Low levels of a Coulomb-plus-square-root potential for bottom–charm mesons, bounded by tangent power laws

In the continuum in three dimensions, H = −0.4∇² + V(r), in GeV and GeV⁻¹, for a reduced mass of 1.25, with V(r) = −0.35/r + 0.7√r. A level (n,ℓ) has n radial nodes and angular momentum ℓ. Bound (0,0), (0,1), (1,0), (1,1), (0,3), (2,0), (0,4), (2,1) and (1,3), with errors relative to each level's kinetic energy.

Bounds are rounded outwards (lower ones down, upper ones up). Errors and gaps come from the printed numbers.

Here V′ = 0.35/r² + 0.35/√r is positive, and V″ = −0.7/r³ − 0.175/r^(3/2). If V is a convex function of h(r), each tangent c + a h lies below V and bounds every level from below, by min–max. Concavity gives upper bounds. Any contact radius t is valid. The tables round the best t, and give the tangent's a and c, the level in the potential a h, and the bound that results. Errors are measured from the middle of the node count's intervals, in the last table.

For h = −1/r, rV″ + 2V′ = 0.525/√r is positive, so V is convex in h. Then a = 0.35(1 + t^(3/2)) and c = 1.05√t. The Coulomb levels give E ≥ c − 0.625a²/N², with N = n + ℓ + 1. This is best where t³V′ = 0.35(t + t^(5/2)) equals 0.8N².
level | N | t | a | c | level of a h | lower | error
(0,0) | 1 | 1.08 | 0.74283 | 1.0912 | −0.3449 | 0.746 | 30%
(0,1) | 2 | 2.2 | 1.4921 | 1.5574 | −0.3479 | 1.209 | 22%
(1,0) | 2 | 2.2 | 1.4921 | 1.5574 | −0.3479 | 1.209 | 57%
(1,1) | 3 | 3.1 | 2.2603 | 1.8487 | −0.3548 | 1.493 | 45%
(0,3) | 4 | 4 | 3.150 | 2.1000 | −0.3876 | 1.712 | 13%
(2,0) | 3 | 3.1 | 2.2603 | 1.8487 | −0.3548 | 1.493 | 68%
(0,4) | 5 | 4.9 | 4.1463 | 2.3243 | −0.4298 | 1.894 | 11%
(2,1) | 4 | 4 | 3.150 | 2.1000 | −0.3876 | 1.712 | 57%
(1,3) | 5 | 4.9 | 4.1463 | 2.3243 | −0.4298 | 1.894 | 30%

For h = r², rV″ − V′ = −1.05/r² − 0.525/√r is negative, so V is concave in h. Then a = 0.175(1/t³ + 1/t^(3/2)) and c = 0.525(√t − 1/t). The oscillator gives E ≤ c + M√(0.4a), with M = 4n + 2ℓ + 3. This is best where t³V′ = 0.35(t + t^(5/2)) equals 0.2M².
level | M | t | a | c | level of a h | upper | error
(0,0) | 3 | 1.65 | 0.1215 | 0.3562 | 0.6614 | 1.018 | 44%
(0,1) | 5 | 2.7 | 0.048336 | 0.6682 | 0.6952 | 1.364 | 22%
(1,0) | 7 | 3.6 | 0.029371 | 0.85028 | 0.75873 | 1.610 | 46%
(1,1) | 9 | 4.5 | 0.020253 | 0.9970 | 0.8101 | 1.808 | 33%
(0,3) | 9 | 4.5 | 0.020253 | 0.9970 | 0.8101 | 1.808 | 11%
(2,0) | 11 | 5.3 | 0.015518 | 1.1096 | 0.8666 | 1.977 | 44%
(0,4) | 11 | 5.3 | 0.015518 | 1.1096 | 0.8666 | 1.977 | 8.6%
(2,1) | 13 | 6.1 | 0.012387 | 1.2106 | 0.9151 | 2.126 | 35%
(1,3) | 13 | 6.1 | 0.012387 | 1.2106 | 0.9151 | 2.126 | 21%

For h = √r, rV″ + V′/2 = −0.525/r² is negative, so V is concave in h. Then a = 0.7/t^(3/2) + 0.7 and c = −1.05/t. By scaling, E ≤ c + 0.4ε(2.5a)^(4/5), where ε is a node-count bound for −∇² + √r.
level | ε | t | a | c | level of a h | upper | error
(0,0) | 1.8334 | 1.43 | 1.1093 | −0.7343 | 1.6585 | 0.925 | 19%
(0,1) | 2.3005 | 2.5 | 0.87709 | −0.4200 | 1.7245 | 1.305 | 5.2%
(1,0) | 2.5507 | 3.1 | 0.82825 | −0.3387 | 1.8264 | 1.488 | 15%
(1,1) | 2.8544 | 4 | 0.78750 | −0.2625 | 1.9630 | 1.701 | 6.4%
(0,3) | 2.9545 | 4.3 | 0.778505 | −0.24419 | 2.01328 | 1.7691 | 1.2%
(2,0) | 3.0512 | 4.6 | 0.77095 | −0.2283 | 2.0630 | 1.835 | 11%
(0,4) | 3.2124 | 5.1 | 0.7607775 | −0.20588 | 2.14906 | 1.9432 | 0.79%
(2,1) | 3.2859 | 5.4 | 0.75578 | −0.1944 | 2.1867 | 1.993 | 5.8%
(1,3) | 3.3576 | 5.6 | 0.752822 | −0.18750 | 2.22738 | 2.0399 | 2.2%

A validated node count gives the true levels. They are shown with the gap between the best bounds above, the uncertified kinetic energy and mean radius, and the local power 1 + rV″/V′ there:
level | E between | envelope gap | ⟨T⟩ | ⟨r⟩ | power
(0,0) | 0.8564 and 0.8565 | 48% | 0.370 | 1.46 | −0.04
(0,1) | 1.2864 and 1.2865 | 27% | 0.355 | 2.53 | 0.20
(1,0) | 1.4309 and 1.4310 | 71% | 0.391 | 3.21 | 0.28
(1,1) | 1.6751 and 1.6752 | 51% | 0.404 | 4.14 | 0.34
(0,3) | 1.76404 and 1.76405 | 14% | 0.405 | 4.35 | 0.35
(2,0) | 1.7875 and 1.7876 | 79% | 0.434 | 4.77 | 0.37
(0,4) | 1.93979 and 1.93980 | 11% | 0.431 | 5.18 | 0.38
(2,1) | 1.9669 and 1.9670 | 63% | 0.449 | 5.62 | 0.40
(1,3) | 2.03005 and 2.03006 | 32% | 0.450 | 5.79 | 0.40

Of the eight steps between these levels in order of energy, the envelopes prove (0,0) < (0,1), (1,0) < (1,1), (1,1) < (0,3) and (2,0) < (0,4). Convexity in −1/r itself (Baumgartner–Grosse–Martin) puts (1,0) above (0,1), (2,0) above (1,1) and (1,3) above (0,4), in fact by 0.14, 0.11 and 0.090. Concavity in r² puts (1,1) below (0,3) and (2,1) below (1,3), in fact by 0.089 and 0.063.